Three lower bounds compared for a quadratic-plus-sextic potential on the line

(a) A particle on the line has H = −d²/dx² + V with V = x⁶/20 + 2x² (ħ²/2m = 1). E₀ is its lowest energy. Bound E₀ by a solvable potential, by a factorization and by Temple's inequality.
(b) As in (a), with V = x⁶/2 + 2x².

Bounds are rounded outwards (lower ones down, upper ones up). Gaps, percentages and ratios of misses come from the rounded numbers as printed.

(a) The ground state has no node, so work among even states. By symmetry all formulas are written for x > 0.

The harmonic potential V₀ = 289x²/144 has levels eₙ = (17/12)(4n + 1). Since
  V − V₀ + 1/640 = x⁶/20 − x²/144 + 1/640 = (x² − 1/4)²(x²/20 + 1/40) + 7x²/2880 ≥ 0
min–max gives E₀ ≥ 17/12 − 1/640 = 2717/1920.

For real W(x), integrating ‖ψ′ + Wψ‖² by parts gives H = A†A + U, with A = d/dx + W and U = V + W′ − W² (W(0) = 0 leaves no boundary term). As A†A ≥ 0, E₀ ≥ inf U, and a number lies under U if the difference can be written with no negative term. With W = bx³ + ax, U = (1/20 − b²)x⁶ − 2abx⁴ + (−a² + 3b + 2)x² + a, and inf U is largest near a = 1.43 and b = 0.0348. For W = x³/30 + 43x/30,
  W′ = x²/10 + 43/30 and W² = x⁶/900 + 43x⁴/450 + 1849x²/900
  U = 11x⁶/225 − 43x⁴/450 + 41x²/900 + 43/30
  U − 859/600 = 11x⁶/225 − 43x⁴/450 + 41x²/900 + 1/600 = (x² − 1)²(11x²/225 + 1/600) + x⁴/1800 ≥ 0
so E₀ ≥ 859/600 > 1.4316.

Let E₁ be the next level in this sector. The harmonic potential V₀ = 9x²/4 has levels eₙ = (3/2)(4n + 1). Since
  V − V₀ + 1/4 = x⁶/20 − x²/4 + 1/4 = (x² − 4/3)²(x²/20 + 2/15) + x²/60 + 7/540 ≥ 0
min–max gives E₁ ≥ 15/2 − 1/4 = 29/4. If E₁ ≥ ρ, then (H − E₀)(H − ρ) ≥ 0, so a state of mean energy η < ρ and variance σ² gives Temple's bounds η − σ²/(ρ − η) ≤ E₀ ≤ η.

For ψ = φ = e^(−3x²/4), (H − 3/2)ψ = (x⁶/20 − x²/4)φ. Averaging over the normalized φ², ⟨xⁿ⁺²⟩/⟨xⁿ⟩ = (n + 1)/3, so ⟨x²⟩ = 1/3, ⟨x⁴⟩ = 1/3, ⟨x⁶⟩ = 5/9, ⟨x⁸⟩ = 35/27 and ⟨x¹²⟩ = 385/27. Then
  (ψ, (H − 3/2)ψ) = ⟨x⁶/20 − x²/4⟩ = 1/36 − 1/12 = −1/18
  ‖(H − 3/2)ψ‖² = ⟨x¹²/400 − x⁸/40 + x⁴/16⟩ = 77/2160 − 7/216 + 1/48 = 13/540
so η = 3/2 − 1/18 = 13/9 and σ² = 13/540 − (1/18)² = 17/810. Thus E₀ ≥ 13/9 − (17/810)/(29/4 − 13/9) = 4517/3135 > 1.4408.

So 1.4408 ≤ E₀ ≤ 1.4445, a gap of 0.26% of the zero-point energy. Numerically (uncertified) E₀ ≈ 1.44316. On the same scale the lower bounds 1.4151, 1.4316 and 1.4408 miss it by 1.9%, 0.80% and 0.16%, and the upper by 0.093%. Here Temple's inequality comes 0.01156/0.00236 ≈ 4.9 times closer than the factorization.

(b) The harmonic potential V₀ = 9x²/4 has levels eₙ = (3/2)(4n + 1). Since
  V − V₀ + 5/72 = x⁶/2 − x²/4 + 5/72 = (1/2)x²(x² − 2/5)² + (2/5)(x² − 5/12)² + x²/300 ≥ 0
min–max gives E₀ ≥ 3/2 − 5/72 = 103/72.

With W = kx³ + bx² + ax, U = (1/2 − k²)x⁶ − 2bkx⁵ − (2ak + b²)x⁴ − 2abx³ + (−a² + 3k + 2)x² + 2bx + a, and inf U is largest near a = 1.62, b = −0.166 and k = 0.390. For W = 2x³/5 − x²/5 + 49x/30,
  W′ = 6x²/5 − 2x/5 + 49/30 and W² = 4x⁶/25 − 4x⁵/25 + 101x⁴/75 − 49x³/75 + 2401x²/900
  U = 17x⁶/50 + 4x⁵/25 − 101x⁴/75 + 49x³/75 + 479x²/900 − 2x/5 + 49/30
  U − 47/30 = (x − 1/3)²[x(x − 1)²(17x/50 + 16/15) + (2/3)(x − 163/180)² + 727/826200] + (49/3060)(x − 38/63)² ≥ 0
so E₀ ≥ 47/30 > 1.566.

The harmonic potential V₀ = 4x² has levels eₙ = 2(4n + 1). Since
  V − V₀ + 8/5 = x⁶/2 − 2x² + 8/5 = (1/2)x²(x² − 1)² + (x² − 5/4)² + 3/80 ≥ 0
min–max gives E₁ ≥ 10 − 8/5 = 42/5.

For ψ = φ = e^(−x²), (H − 2)ψ = (x⁶/2 − 2x²)φ. Averaging over the normalized φ², ⟨xⁿ⁺²⟩/⟨xⁿ⟩ = (n + 1)/4, so ⟨x²⟩ = 1/4, ⟨x⁴⟩ = 3/16, ⟨x⁶⟩ = 15/64, ⟨x⁸⟩ = 105/256 and ⟨x¹²⟩ = 10395/4096. Then
  (ψ, (H − 2)ψ) = ⟨x⁶/2 − 2x²⟩ = 15/128 − 1/2 = −49/128
  ‖(H − 2)ψ‖² = ⟨x¹²/4 − 2x⁸ + 4x⁴⟩ = 10395/16384 − 105/128 + 3/4 = 9243/16384
so η = 2 − 49/128 = 207/128 and σ² = 9243/16384 − (49/128)² = 3421/8192. Thus E₀ ≥ 207/128 − (3421/8192)/(42/5 − 207/128) > 1.555.

So 1.566 ≤ E₀ ≤ 1.618, a gap of 3.3% of the zero-point energy. Numerically (uncertified) E₀ ≈ 1.5944. On the same scale the lower bounds 1.430, 1.566 and 1.555 miss it by 10%, 1.8% and 2.5%, and the upper by 1.5%. Here the factorization comes 0.0394/0.0284 ≈ 1.4 times closer than Temple's inequality.